Free energy of the Ising antiferromagnet in a field on the medial martini lattice

The infinite medial martini lattice has sites A to F in each cell (x,y). The bonds are A–B, A–C, A–E(1,−1), A–F(0,−1), B–C, B–D, B–E, C–D, C–F, D–E, D–F, E–F(−1,0) and their translates, where a bare letter means cell 0. Each site has a spin + or −, and δᵢⱼ is 1 for equal spins and 0 otherwise, while uᵢ is 1 for + and 0 for −. The Boltzmann weight has a factor (1/2)^δᵢⱼ for each bond and (3/2)^uᵢ for each site. Up to a shift of the energy's zero, that is H = −ΣJσᵢσⱼ − hΣσᵢ with βJ = −0.347 and βh = 0.203. Z sums these weights on a box of N sites with free boundaries. Bound p = lim (ln Z)/N, which is −βf per site.

Bounds are rounded outwards (lower ones down, upper ones up). Gaps and percentages come from the printed numbers.

Give the states +, − independent probabilities (6/11, 5/11) on every site. By Gibbs–Bogoliubov, p is at least any state's entropy plus its mean log weight, here 0.6890 + (122/121) ln(1/2) + (6/11) ln(3/2), so p ≥ 0.2112.

Order the sites by y, then x, then letter, and write the weight as a product of one factor W per site, which depends on that site and on a few earlier ones, its shield. Summing over the last site turns its W into a number R(shield), and so on backwards, so each site multiplies Z by between min R and max R. Moving a positive factor from some sites in one W to their translates in another leaves p unchanged, and can make R more even. Each site is numbered 0, and its shield 1, 2, … is the first k of its list, but always includes those before the semicolon, with which it interacts.
A: E(1,−1), F(0,−1); F(−1,0), E(2,−1), F(1,−1), E(3,−1), F(2,−1), E(−1,0), F(−2,0)
B: A; F(−1,0), E(2,−1), F(1,−1), E(−1,0), F(−2,0), E(3,−1), F(2,−1), E(−2,0)
C: B, A; F(−1,0), E(2,−1), F(1,−1), E(3,−1), F(2,−1), E(−1,0), F(−2,0)
D: C, B; F(−1,0), E(2,−1), F(1,−1), E(3,−1), F(2,−1), E(−1,0), F(−2,0)
E: D, B, F(−1,0); E(−1,0), F(−2,0), C, E(−2,0), F(−3,0), E(2,−1)
F: D, C; E(2,−1), F(1,−1), E(3,−1), F(2,−1), E, F(−1,0), E(4,−1)

With nothing moved, only the sites that interact with site 0 matter.
A: W = (1/2)^(δ₀₁ + δ₀₂) · (3/2)^u₀, so R(++) = 3/8 + 1 = 11/8, R(+−) = R(−+) = 3/4 + 1/2 = 5/4, R(−−) = 3/2 + 1/4 = 7/4.
B: W = (1/2)^δ₀₁ · (3/2)^u₀, so R(+) = 3/4 + 1 = 7/4, R(−) = 3/2 + 1/2 = 2.
C: W = (1/2)^(δ₀₁ + δ₀₂) · (3/2)^u₀, so R(++) = 3/8 + 1 = 11/8, R(+−) = R(−+) = 3/4 + 1/2 = 5/4, R(−−) = 3/2 + 1/4 = 7/4.
D: W = (1/2)^(δ₀₁ + δ₀₂) · (3/2)^u₀, so R(++) = 3/8 + 1 = 11/8, R(+−) = R(−+) = 3/4 + 1/2 = 5/4, R(−−) = 3/2 + 1/4 = 7/4.
E: W = (1/2)^(δ₀₁ + δ₀₂ + δ₀₃) · (3/2)^u₀, so R(+++) = 3/16 + 1 = 19/16, R(++−) = R(+−+) = R(−++) = 3/8 + 1/2 = 7/8, R(+−−) = R(−+−) = R(−−+) = 3/4 + 1/4 = 1, R(−−−) = 3/2 + 1/8 = 13/8.
F: W = (1/2)^(δ₀₁ + δ₀₂) · (3/2)^u₀, so R(++) = 3/8 + 1 = 11/8, R(+−) = R(−+) = 3/4 + 1/2 = 5/4, R(−−) = 3/2 + 1/4 = 7/4.
Hence 5/4 × 7/4 × 5/4 × 5/4 × 7/8 × 5/4 ≤ e^(6p) ≤ 7/4 × 2 × 7/4 × 7/4 × 13/8 × 7/4, and 0.219 ≤ p ≤ 0.570.

At k = 1, move factors from 1,2 of A to 0,3 of E; 1,2 of C to 0,1 of B; 1,2 of D to 0,1 of C; 1,2 of E to 0,2 of D; 1,2 of F to 0,1 of D; 1 of B to 0 of A; 2 of C to 0 of A; 1 of E to 0 of D; 2 of F to 0 of C and 1 of F to 0 of D.
A: W = (1/2)^(δ₀₁ + δ₀₂) · (3/2)^u₀ · (3/4)^δ₁₂ · (9/10)^u₀ · (10/11)^u₀, so R(++) = 81/352 + 3/4 = 345/352, R(+−) = R(−+) = 27/44 + 1/2 = 49/44, R(−−) = 81/88 + 3/16 = 195/176.
B: W = (1/2)^δ₀₁ · (3/2)^u₀ · (6/5)^δ₀₁ · (10/9)^u₁, so R(+) = 1 + 10/9 = 19/9, R(−) = 3/2 + 3/5 = 21/10.
C: W = (1/2)^(δ₀₁ + δ₀₂) · (3/2)^u₀ · (5/6)^δ₁₂ · (8/7)^δ₀₁ · (11/10)^u₂ · (8/9)^u₀, so R(++) = 22/63 + 11/12 = 319/252, R(+−) = 16/21 + 1/2 = 53/42, R(−+) = 11/15 + 22/35 = 143/105, R(−−) = 10/9 + 5/21 = 85/63.
D: W = (1/2)^(δ₀₁ + δ₀₂) · (3/2)^u₀ · (7/8)^δ₁₂ · (5/4)^(δ₀₁ + δ₀₂) · (9/11)^u₀ · (8/9)^u₀, so R(++) = 0.373 + 0.875 = 1.248, R(+−) = R(−+) = 0.682 + 0.625 = 1.307, R(−−) = 0.9545 + 0.3418 ≈ 1.296.
E: W = (1/2)^(δ₀₁ + δ₀₂ + δ₀₃) · (3/2)^u₀ · (4/3)^δ₀₃ · (4/5)^δ₁₂ · (11/9)^u₁, so R(+++) = R(+−+) = 11/45 + 44/45 = 11/9, R(++−) = 11/30 + 88/135 = 55/54, R(+−−) = 11/12 + 11/27 = 143/108, R(−++) = R(−−+) = 2×1/2 = 1, R(−+−) = 3/4 + 1/3 = 13/12, R(−−−) = 6/5 + 2/15 = 4/3.
F: W = (1/2)^(δ₀₁ + δ₀₂) · (3/2)^u₀ · (4/5)^δ₁₂ · (9/8)^(u₁ + u₂), so R(++) = 243/640 + 81/80 = 891/640, R(+−) = R(−+) = 27/32 + 9/16 = 45/32, R(−−) = 6/5 + 1/5 = 7/5.
Hence, rounding outwards, 345/352 × 21/10 × 53/42 × 1.247 × 1 × 891/640 ≤ e^(6p) ≤ 49/44 × 19/9 × 143/105 × 1.307 × 4/3 × 45/32, and 0.251 ≤ p ≤ 0.344.

Next, arbitrary moved factors are optimized for each side separately, the lower one by a local search. The upper bound is then the Markov entropy decomposition, which replaces the entropy per site by that of a site given its shield. Gaps are relative to Δ = p − 0.2027, the gain over uniformly random states, which is 0.0982 at the midpoint of the best bounds.
k | shield states | p ≥ | p ≤ | gap/Δ | time
1 | 26 | 0.290 | 0.311 | 21% | 0.2 s
2 | 28 | 0.290 | 0.311 | 21% | 0.2 s
3 | 48 | 0.30049 | 0.30123 | 0.75% | 0.2 s
4 | 96 | 0.30075 | 0.30100 | 0.25% | 0.3 s
5 | 192 | 0.300865 | 0.300880 | 0.015% | 0.4 s
6 | 384 | 0.300866 | 0.300879 | 0.013% | 0.6 s
7 | 768 | 0.3008677 | 0.3008776 | 0.010% | 1 s
8 | 1,536 | 0.3008710 | 0.3008740 | 0.0031% | 5 s
9 | 3,072 | 0.30087240 | 0.30087261 | 0.00021% | 20 s

The Bethe approximation, 0.3274, lies 27% of Δ above the best upper bound. At k = 6, the upper bound is 0.570 with nothing moved, 0.4435 with one-site factors, 0.301822 with pairs, 0.300880 with triples and 0.300879 with four-site factors, as with all factors.

The local distribution that attains the k = 9 upper bound has, uncertified, ⟨δᵢⱼ⟩ = 0.391 and ⟨uᵢ⟩ = 0.537, against 0.504 and 0.545 in the product state. With the weight (3/2)^(uᵢ) changed to w^(uᵢ), the bounds on p are these.
w | product state ≥ | k = 6 ≥ | k = 6 ≤
8/7 | 0.067 | 0.158143 | 0.158156
5/4 | 0.114 | 0.204423 | 0.204436
4/3 | 0.148 | 0.238212 | 0.238225
3/2 | 0.211 | 0.300866 | 0.300879
5/3 | 0.269 | 0.357994 | 0.358006
2 | 0.371 | 0.459257 | 0.459269
3 | 0.612 | 0.6953463 | 0.6953556